Adsorbed layer on the centred rectangular lattice, with V₁, V₃ and W

The infinite centred rectangular lattice consists of the integer points (x, y) with x + y even, with metric R² = x² + 2y². Each site has an occupation n = 0 or 1, and H = Σ V nᵢnⱼ + Σ W nᵢnⱼnₖ, counting each pair once, with couplings labelled by symmetry class. The particles model adatoms on the long-bridge sites of a bcc(110) face, ignoring any lower symmetry of the substrate. W acts on every image of the straight row (0,0), (1,1), (2,2) (2 per site).

class | R² | example | pairs per site
1 | 3 | (0,0) to (1,1) | 2
3 | 8 | (0,0) to (0,2) | 1

Bound the least energy per site E₀ at each coverage θ from 0 to 1, for (V₁, V₃, W) = (20, 3, 1), (2, 2, 1), (6, 5, −1), (10, 4, −5), (20, 18, −5), (8, −3, 2) and (6, −3, −1).

With spatial averages θ = ⟨n⟩, P = ⟨nᵢnⱼ⟩ and T = ⟨nᵢnⱼnₖ⟩, the energy per site is E = 2V₁P₁ + V₃P₃ + 2WT. An inequality that holds in every state of a small cluster can be averaged over all the cluster's symmetry images. That makes it a linear constraint on these moments in any configuration, periodic or not. Below, a, b, c, … are the values on a cluster's sites, in order, and brackets give the classes of their pairs. Coexisting domains of two structures attain the chord between their points (θ, E). Kanamori's method proves a chord to be E₀ by writing E minus the chord as a sum of nonnegative terms.

For (20, 3, 1), E = 40P₁ + 3P₃ + 2T. A search of periodic cells suggests these structures, with moments (θ, P₁, P₃, T):
I: the empty lattice; (0, 0, 0, 0); E = 0
II: particles only where y ≡ 0 mod 3 (3-site cell); (1/3, 0, 0, 0); E = 0
III: particles only where x ≡ 0 mod 2 (2-site cell); (1/2, 0, 1/2, 0); E = 3/2
IV: vacancies only where y ≡ 0 mod 3 (3-site cell); (2/3, 1/3, 1/3, 0); E = 43/3
V: the full lattice; (1, 1, 1, 1); E = 45

Chord I–II is exact, as E = 40P₁ + 3P₃ + 2T ≥ 0.
On the triangle a (0,0), b (1,1), c (0,2) [ab, bc in class 1; ac in 3], the integer N = a+b+c has ⟨N⟩ = 3θ and ⟨N²⟩ = 3θ + 4P₁ + 2P₃, so (N−1)(N−2) ≥ 0 gives L₁ = 1 − 3θ + 2P₁ + P₃ ≥ 0.
Chord II–III is exact, as E − (9θ − 3) = 3L₁ + 34P₁ + 2T ≥ 0.
On (0,0), (1,1) [in class 1], L₂ = ⟨(1−a)(1−b)⟩ = 1 − 2θ + P₁ ≥ 0.
Chord III–IV is exact, as E − (77θ − 37) = 3L₁ + 34L₂ + 2T ≥ 0.
On (0,0), (0,2) [in class 3], L₃ = ⟨(1−a)(1−b)⟩ = 1 − 2θ + P₃ ≥ 0.
On the straight row a (0,0), b (1,1), c (2,2) [ab, bc in class 1; abc in T], L₄ = ⟨b(1−a)(1−c)⟩ = θ − 2P₁ + T ≥ 0.
Chord IV–V is exact, as E − (92θ − 47) = 44L₂ + 3L₃ + 2L₄ ≥ 0.

So at chemical potential μ the ground state has θ = 1/3 for 0 < μ < 9, θ = 1/2 for 9 < μ < 77 and θ = 2/3 for 77 < μ < 92. A linear program at fixed θ also bounds E₀, starting from the range that the one-site moment leaves each term alone (Fréchet's inequalities). The table gives its bound at the θ of II, III and IV as larger clusters are admitted, and the worst gap there, relative to the 19/2 by which III beats a random arrangement with the same θ, which has E = 11.

θ | 1/3 | 1/2 | 2/3 | gap
each term alone (Fréchet) | 0 | 0 | 43/3 | 16%
plus L on ≤ 3 sites | 0 | 3/2 | 43/3 | 0

For (2, 2, 1), E = 4P₁ + 2P₃ + 2T. The candidates are:
I: θ = 0, E = 0
II: θ = 1/3, E = 0
IV: θ = 2/3, E = 2
V: θ = 1, E = 8

Chord I–II is exact, as E = 4P₁ + 2P₃ + 2T ≥ 0.
Chord II–IV is exact, as E − (6θ − 2) = 2L₁ + 2T ≥ 0.
Chord IV–V is exact, as E − (18θ − 10) = 8L₂ + 2L₃ + 2L₄ ≥ 0.
So θ = 1/3 for 0 < μ < 6 and θ = 2/3 for 6 < μ < 18.

For (6, 5, −1), E = 12P₁ + 5P₃ − 2T. The candidates are:
I: θ = 0, E = 0
II: θ = 1/3, E = 0
III: θ = 1/2, E = 5/2
IV: θ = 2/3, E = 17/3
VI: vacancies only at (0,0), with periods (2,2), (2,−2) (4-site cell); (3/4, 1/2, 1/2, 1/2); E = 15/2
V: θ = 1, E = 15

On the sites of L₄, ⟨ab(1−c) + bc(1−a)⟩ = 2P₁ − 2T, so L₅ = P₁ − T ≥ 0.
Chord I–II is exact, as E = 2L₅ + 10P₁ + 5P₃ ≥ 0.
Chord II–III is exact, as E − (15θ − 5) = 5L₁ + 2L₅ ≥ 0.
On a (1,−1), b (0,0), c (2,0), d (1,1), e (0,2), add these lines, whose means follow the arrows:
  −(c + e) − 2(a + b + d) → −8θ
  ab + ac + bd + cd + de → 5P₁
  ad + be → 2P₃
  −cde → −T
Over 2⁵ states the least sum is −3, so L₆ = 3 − 8θ + 5P₁ + 2P₃ − T ≥ 0.
Chord III–IV is exact, as E − (19θ − 7) = L₁ + 2L₆ ≥ 0.
Chord IV–VI is exact, as E − (22θ − 9) = 2L₂ + L₃ + 2L₆ ≥ 0.
Chord VI–V is exact, as E − (30θ − 15) = 10L₂ + 5L₃ + 2L₅ ≥ 0.
So θ = 1/3 for 0 < μ < 15, θ = 1/2 for 15 < μ < 19, θ = 2/3 for 19 < μ < 22 and θ = 3/4 for 22 < μ < 30. At θ = 1/3 the linear program's bound, with Fréchet's inequalities always kept, drops from 0 to −2/3 without L₅. No other single L matters there.

For (10, 4, −5), E = 20P₁ + 4P₃ − 10T. The candidates are:
I: θ = 0, E = 0
II: θ = 1/3, E = 0
III: θ = 1/2, E = 2
VI: θ = 3/4, E = 7
V: θ = 1, E = 14

Chord I–II is exact, as E = 10L₅ + 10P₁ + 4P₃ ≥ 0.
Chord II–III is exact, as E − (12θ − 4) = 4L₁ + 10L₅ + 2P₁ ≥ 0.
Chord III–VI is exact, as E − (20θ − 8) = 2L₂ + 8L₅ + 2L₆ ≥ 0.
Chord VI–V is exact, as E − (28θ − 14) = 10L₂ + 4L₃ + 10L₅ ≥ 0.
So θ = 1/3 for 0 < μ < 12, θ = 1/2 for 12 < μ < 20 and θ = 3/4 for 20 < μ < 28. At θ = 1/2 the linear program's bound drops from 2 to −1 without L₅. No other single L matters there.

For (20, 18, −5), E = 40P₁ + 18P₃ − 10T. The candidates are:
I: θ = 0, E = 0
II: θ = 1/3, E = 0
VII: particles only where x − y ≡ 0 mod 4 (2-site cell); (1/2, 1/4, 0, 1/4); E = 15/2
VI: θ = 3/4, E = 24
V: θ = 1, E = 48

Chord I–II is exact, as E = 10L₅ + 30P₁ + 18P₃ ≥ 0.
Chord II–VII is exact, as E − (45θ − 15) = 15L₁ + 10L₅ + 3P₃ ≥ 0.
Chord VII–VI is exact, as E − (66θ − 51/2) = 3L₃ + (5/2)L₅ + (15/2)L₆ ≥ 0.
Chord VI–V is exact, as E − (96θ − 48) = 30L₂ + 18L₃ + 10L₅ ≥ 0.
So θ = 1/3 for 0 < μ < 45, θ = 1/2 for 45 < μ < 66 and θ = 3/4 for 66 < μ < 96. At θ = 1/3 the linear program's bound drops from 0 to −10/3 without L₅. No other single L matters there.

For (8, −3, 2), E = 16P₁ − 3P₃ + 4T. The candidates are:
I: θ = 0, E = 0
III: θ = 1/2, E = −3/2
VIII: vacancies only where x ≡ 0 mod 3 (3-site cell); (2/3, 1/3, 2/3, 0); E = 10/3
V: θ = 1, E = 17

On the sites of L₃, L₇ = ⟨b(1−a)⟩ = θ − P₃ ≥ 0.
Chord I–III is exact, as E + 3θ = 3L₇ + 16P₁ + 4T ≥ 0.
Chord III–VIII is exact, as E − (29θ − 16) = 16L₂ + 3L₇ + 4T ≥ 0.
Chord VIII–V is exact, as E − (41θ − 24) = 24L₂ + 4L₄ + 3L₇ ≥ 0.
So θ = 1/2 for −3 < μ < 29 and θ = 2/3 for 29 < μ < 41.

For (6, −3, −1), E = 12P₁ − 3P₃ − 2T. The candidates are:
I: θ = 0, E = 0
III: θ = 1/2, E = −3/2
V: θ = 1, E = 7

Chord I–III is exact, as E + 3θ = 2L₅ + 3L₇ + 10P₁ ≥ 0.
Chord III–V is exact, as E − (17θ − 10) = 10L₂ + 2L₅ + 3L₇ ≥ 0.
So θ = 1/2 for −3 < μ < 17.

The searches whose results were kept took 0.04 s, with candidate clusters and inequalities already listed.